Weighted clusters for a compass-type model on the bilayer square lattice, K = (−1, −1)

Spins 1/2 with Pauli matrices σ = (X, Y, Z) sit on the infinite bilayer square lattice. Its 2D cell has four sites (A1 to A4), and A2(−1,0) is A2 shifted by (−1,0) cells. Each cell's ten bonds form two symmetry classes:
class 1, K₁ = −1: x-bonds A1–A2(−1,0), A1–A2(0,−1), A3–A4, A3–A4(1,1); y-bonds A1–A2, A1–A2(−1,−1), A3–A4(1,0), A3–A4(0,1) (in a layer, making separate nets)
class 2, K₂ = −1: x-bond A1–A4; y-bond A2–A3 (rungs, making dimers)
H = Σ K σᵞᵢσᵞⱼ counts each bond once. Here γ is the bond's own axis. Bound the ground-state energy per site, e.

Bounds are rounded outwards (lower ones down, upper ones up). Gaps and percentages come from the printed numbers.

Let k₁, k₂ be the means of ⟨σᵞσᵞ⟩ over each class. Then e = −2k₁ − 0.5 k₂. A symmetry that permutes the bonds' axes permutes X, Y and Z with them, by a rotation that includes time reversal if the permutation is odd. A site's half of its bonds splits by axis into anticommuting sums, with norms (1.5, 1) at A1. Their squares add, so e ≥ −√(1.5² + 1²) ≥ −1.8028.

Any state bounds e from above. These repeat a unit along the given cell vectors, perhaps with commuting or disjoint gates on top, so that interval arithmetic can evaluate them on the infinite lattice.
optimized unit | repeated by | e ≤
four unentangled spins | (1,0) (0,1) | −1.2807
four spins with 10 commuting gates exp(−iθSᶻSᶻ), one a bond, in local axes | (1,0) (0,1) | −1.3760
one 16-site cluster | (2,0) (0,2) | −1.3335
one 16-site cluster joined by four 4-site gates | (2,0) (0,2) | −1.3843

For Anderson's cluster bound, spread one cell's total couplings, −8 for k₁ and −2 for k₂, over the matching terms in a cluster, to make an operator W. Averaged over its symmetry copies, ⟨W⟩ = 4e in the ground state, so e ≥ λ/4 for its lowest eigenvalue λ. The weights can be tuned, and other terms added with weights that cancel over equivalent places, since neither changes that average. These are six of 50 clusters tried with tuned weights, each the best trade-off of bound and simplicity in its size range, except IV, picked as a weaker contrast:
I, a class-1 square with one of its twelve neighbours: A1, A2, A1(1,0), A2(0,−1), A3(0,−1)
II, a square with three of its twelve neighbours: A1, A2, A3, A4, A1(0,1), A2(−1,0), A3(−1,0)
III, A1 with its five neighbours and three further sites: A1, A2(−1,0), A2(0,−1), A2, A2(−1,−1), A4, A3(−1,0), A1(−1,0), A1(0,1)
IV, a class-2 bond with its eight neighbours: A1, A4, A2, A3(−1,0), A3(0,−1), A2(−1,−1), A3, A2(−1,0), A2(0,−1), A3(−1,−1)
V, a class-1 square with seven of its twelve neighbours: A1, A2, A1(1,0), A2(0,−1), A3(0,−1), A4, A3, A4(1,0), A1(0,−1), A2(−1,−1), A1(0,1)
VI, A1 with its five neighbours and eight further sites: A1, A4, A2(−1,0), A2(0,−1), A2, A2(−1,−1), A3(−1,0), A3(0,−1), A3, A3(−1,−1), A1(1,0), A1(−1,0), A1(0,1), A1(0,−1)

The table has certified lower bounds on e, with the number of free weights in brackets. The gap is from a row's best bound to the best trial state's energy, relative to that energy's magnitude, 1.3843.
cluster | sites | bonds by class | equal weights | tuned weights | added pair terms | added four-site terms | gap | seconds
I | 5 | 4+1 | −1.7248 | −1.6684 (3) | −1.5999 (14) | −1.5972 (26) | 15% | 0.2
II | 7 | 6+3 | −1.6191 | −1.5848 (7) | −1.5841 (47) | not run | 14% | 0.5
III | 9 | 9+2 | −1.6324 | −1.5414 (6) | −1.4918 (44) | not run | 7.8% | 3
IV | 10 | 8+5 | −1.6449 | −1.6121 (2) | −1.5375 (11) | not run | 11% | 0.8
V | 11 | 12+4 | −1.5473 | −1.5125 (14) | −1.4904 (130)* | not run | 7.7% | 53
VI | 14 | 16+5 | −1.5877 | −1.4848 (7) | −1.4513 (67)* | not run | 4.8% | 76
A * marks a search that stopped early. On VI, tuned weights close 51% of the gap from −1.5877 and added pair terms 16%. The 9 sites of III beat the 10 of IV by 0.0457.

Number the sites of VI from 1 to 14. Each row's terms share its weight evenly.
for | terms | equal weight | mean in a ground state of that W | tuned weight
k₁ | 1–3, 1–4 | −1 | 0.267 | −1.8
k₁ | 1–5, 1–6 | −1 | 0.755 | −2.4
k₁ | 2–7, 2–8 | −1 | 0.806 | −0.4
k₁ | 2–9, 2–10 | −1 | 0.456 | −0.4
k₁ | 3–12, 3–13, 4–11, 4–14 | −2 | 0.867 | −1.1
k₁ | 5–11, 5–13, 6–12, 6–14 | −2 | 0.427 | −1.9
k₂ | 1–2 | −0.4 | 0.310 | −0.9
k₂ | 3–7, 4–8 | −0.8 | 0.954 | −0.4
k₂ | 5–9, 6–10 | −0.8 | 0.739 | −0.7
Equal weights let k₁ be 0.267 on 1–3 but 0.867 on the equivalent 3–12. Tuning gives these two terms the weights −0.90 and −0.28, and both means become 0.586 in a mixture of the tuned W's lowest states. With these rounded weights, interval Cholesky factorization proves W ≥ −5.9407, so e ≥ −1.4852. The table's −1.4848 comes from a separate certificate, with the weights tuned to seven decimals.

That optimum still tells apart operators that the lattice makes equivalent. Added terms equalize the set below, the best of up to four tried, using five of the 60 further free weights.
added terms | mean beforehand | weight
X₁X₉, X₁X₁₀ | 0.472 | −0.08
Y₁Y₉, Y₁Y₁₀ | 0.512 | −0.23
X₂X₃, X₂X₄ | 0.584 | 0.55
Y₂Y₃, Y₂Y₄ | 0.450 | −0.34
X₈X₁₁, X₇X₁₂, X₇X₁₃, X₈X₁₄ | 0.000 | −0.27
Y₈Y₁₁, Y₇Y₁₂, Y₇Y₁₃, Y₈Y₁₄ | 0.607 | 0.37
The nine earlier weights are now −2.41, −2.4, −0.35, −0.39, −1.18, −1.27, −1.19, −0.49, −0.32. With this rounding, W ≥ −5.8330, so e ≥ −1.4583, a gain of 0.0269. The table's −1.4513 comes from a separate certificate, with all 67 free weights tuned to seven decimals.

The best lower bound is the table's entry for VI with added pair terms, whose certificate isn't printed. So −1.4513 ≤ e ≤ −1.3843, which is 0.1036 to 0.1706 below the unentangled state's −1.2807. Diagonalizing 16 sites with periods (2,0) (0,2) gives an uncertified −1.4289.
uncertified mean | optimum of cluster VI | best trial state | difference × coefficient in e
k₁ | 0.5777 | 0.5444 | 0.0666
k₂ | 0.5914 | 0.5913 | 0.0001
The last column adds up to 0.0667, which differs from cluster VI's gap of 0.0670 as its optimum's means are only approximate.

Retuning cluster V, without added terms, at other values of K₂ gives these bounds, beside its uncertified means:
K₂ | e ≥ | k₁ | k₂
−1.75 | −1.7535 | 0.58 | 0.68
−1.5 | −1.6696 | 0.59 | 0.66
−1.25 | −1.5890 | 0.60 | 0.63
−0.75 | −1.4411 | 0.62 | 0.55
−0.5 | −1.3764 | 0.63 | 0.49
0 | −1.2852 | 0.64 | 0.0001
Used as a trial state at another K₂, the original ground state has energy e + (0.5 k₂)(K₂ + 1), which can't be below that row's bound. Since e ≤ −1.3843, K₂ = 0 gives k₂ ≥ (−1.2852 + 1.3843)/0.5 ≥ 0.198 and K₂ = −1.75 gives k₂ ≤ (−1.7535 + 1.3843)/(−0.375) ≤ 0.985.